Proving the ground-state spin of a Möbius ladder with 3 rungs as the repulsion varies

The six sites have one orbital each, and the nine bonds are 1–2–3–4–5–6, 1–4, 1–6, 2–5 and 3–6. The Hamiltonian is H = −t Σ hᵢⱼ + U Σ nᵢ↑nᵢ↓, where hᵢⱼ = Σσ (c†ᵢσ cⱼσ + h.c.) hops along a bond. Here t = 1, so energies are in units of t.

E(S) is the finite model's lowest energy with five electrons and total spin S. Which spin is lowest at each point of 3 ≤ U ≤ 24?

Lower bounds are rounded down (after a tiny safety margin that can shift even round values), intervals where the spin is proved are rounded inwards, and those that contain a crossing outwards. Percentages come from the printed intervals.

The one-electron levels are ±3 and 0 (four times), so five free electrons leave an open shell, with three in the four orbitals at 0. Values on a grid prove nothing in between, but each E is a minimum of functions linear in U, and so is concave. It therefore lies above the chord through any two lower bounds, between their points, and below the straight line ⟨H(U)⟩ of any one trial state, whose slope is that state's number of doubly occupied sites. The lower bounds below come from verified Cholesky factorizations (the numbers of multiplets are 210 for S = 1/2, 84 for S = 3/2 and six for S = 5/2; 0.3 s in all), and the lines from the lowest state at each point, rounded upwards.

U | E(1/2) ≥ | line above E(1/2) | E(3/2) ≥ | line above E(3/2) | E(5/2) ≥ | line above E(5/2)
3 | −4.5170 | −5.5852 + 0.3561U | −4.4498 | −5.5373 + 0.3626U | −3.0001 | −2.9999
3.95 | −4.2098 | −5.3672 + 0.2931U | −4.1460 | −5.2515 + 0.28U | −3.0001 | −2.9999
5 | −3.9325 | −5.1191 + 0.2374U | −3.8911 | −4.9366 + 0.2092U | −3.0001 | −2.9999
6 | −3.7169 | −4.8896 + 0.1955U | −3.7080 | −4.6668 + 0.1599U | −3.0001 | −2.9999
6.5 | −3.6236 | −4.78 + 0.178U | −3.6330 | −4.5464 + 0.1406U | −3.0001 | −2.9999
8 | −3.3900 | −4.4775 + 0.136U | −3.4565 | −4.2421 + 0.0983U | −3.0001 | −2.9999
12 | −2.9893 | −3.8671 + 0.0732U | −3.1877 | −3.7346 + 0.0456U | −3.0001 | −2.9999
18 | −2.7104 | −3.1032 + 0.0219U | −3.0048 | −3.3703 + 0.0204U | −3.0001 | −2.9999
24 | −2.6110 | −2.912 + 0.0126U | −2.9137 | −3.1861 + 0.0114U | −3.0001 | −2.9999

The lines above E(3/2) from U = 12 and 18 meet at U ≈ 14.456, at a height of −3.0754. The nearest rival chord, under E(5/2), is at −3.0001 there and clears both ends too, so S = 3/2 on that whole interval. Between U = 6 and 6.5, the chord under E(3/2) minus the line −4.8896 + 0.1955U above E(1/2) goes from 0.0086 to −0.01415, which gives S = 1/2 from 6 up to 6.18. Between U = 6.5 and 6, the chord under E(1/2) minus the line −4.5464 + 0.1406U above E(3/2) goes from 0.0089 to −0.0141, which gives S = 3/2 from 6.5 down to 6.31. Between U = 24 and 18, the chord under E(3/2) minus the line −2.9999 above E(5/2) goes from 0.0862 to −0.0049, which gives S = 5/2 from 24 down to 18.33. The points were chosen one at a time, each near the middle of a stretch that was still open, skipping any where the two lowest E(S) nearly tie numerically at both ends. Using every interval's chords and the lines from its two ends, they decide this much:

point added | proved | share of the range left open
3 and 24 | S = 1/2 on (3, 3.23); S = 5/2 on (22.83, 24) | 93%
12 | S = 1/2 on (3, 3.31); S = 3/2 on (10.41, 16.31); S = 5/2 on (20.23, 24) | 52%
8 | S = 1/2 on (3, 3.42); S = 3/2 on (7.49, 16.31); S = 5/2 on (20.23, 24) | 38%
6 | S = 1/2 on (3, 3.61) and (5.84, 6.12); S = 3/2 on (7, 16.31); S = 5/2 on (20.23, 24) | 33%
18 | S = 1/2 on (3, 3.61) and (5.84, 6.12); S = 3/2 on (7, 18.14); S = 5/2 on (18.33, 24) | 16%
5 | S = 1/2 on (3, 3.87) and (4.03, 6.12); S = 3/2 on (7, 18.14); S = 5/2 on (18.33, 24) | 5.9%
6.5 | S = 1/2 on (3, 3.87) and (4.03, 6.18); S = 3/2 on (6.31, 18.14); S = 5/2 on (18.33, 24) | 2.3%
3.95 | S = 1/2 on (3, 6.18); S = 3/2 on (6.31, 18.14); S = 5/2 on (18.33, 24) | 1.5%

The doublet and the quartet cross somewhere in 6.18 ≤ U ≤ 6.31. At U = 6 their lines' slopes are 0.1955 and 0.1599, so raising U favours the quartet. The quartet and the sextet cross somewhere in 18.14 ≤ U ≤ 18.33. At U = 18 their lines' slopes are 0.0204 and 0, so raising U favours the sextet.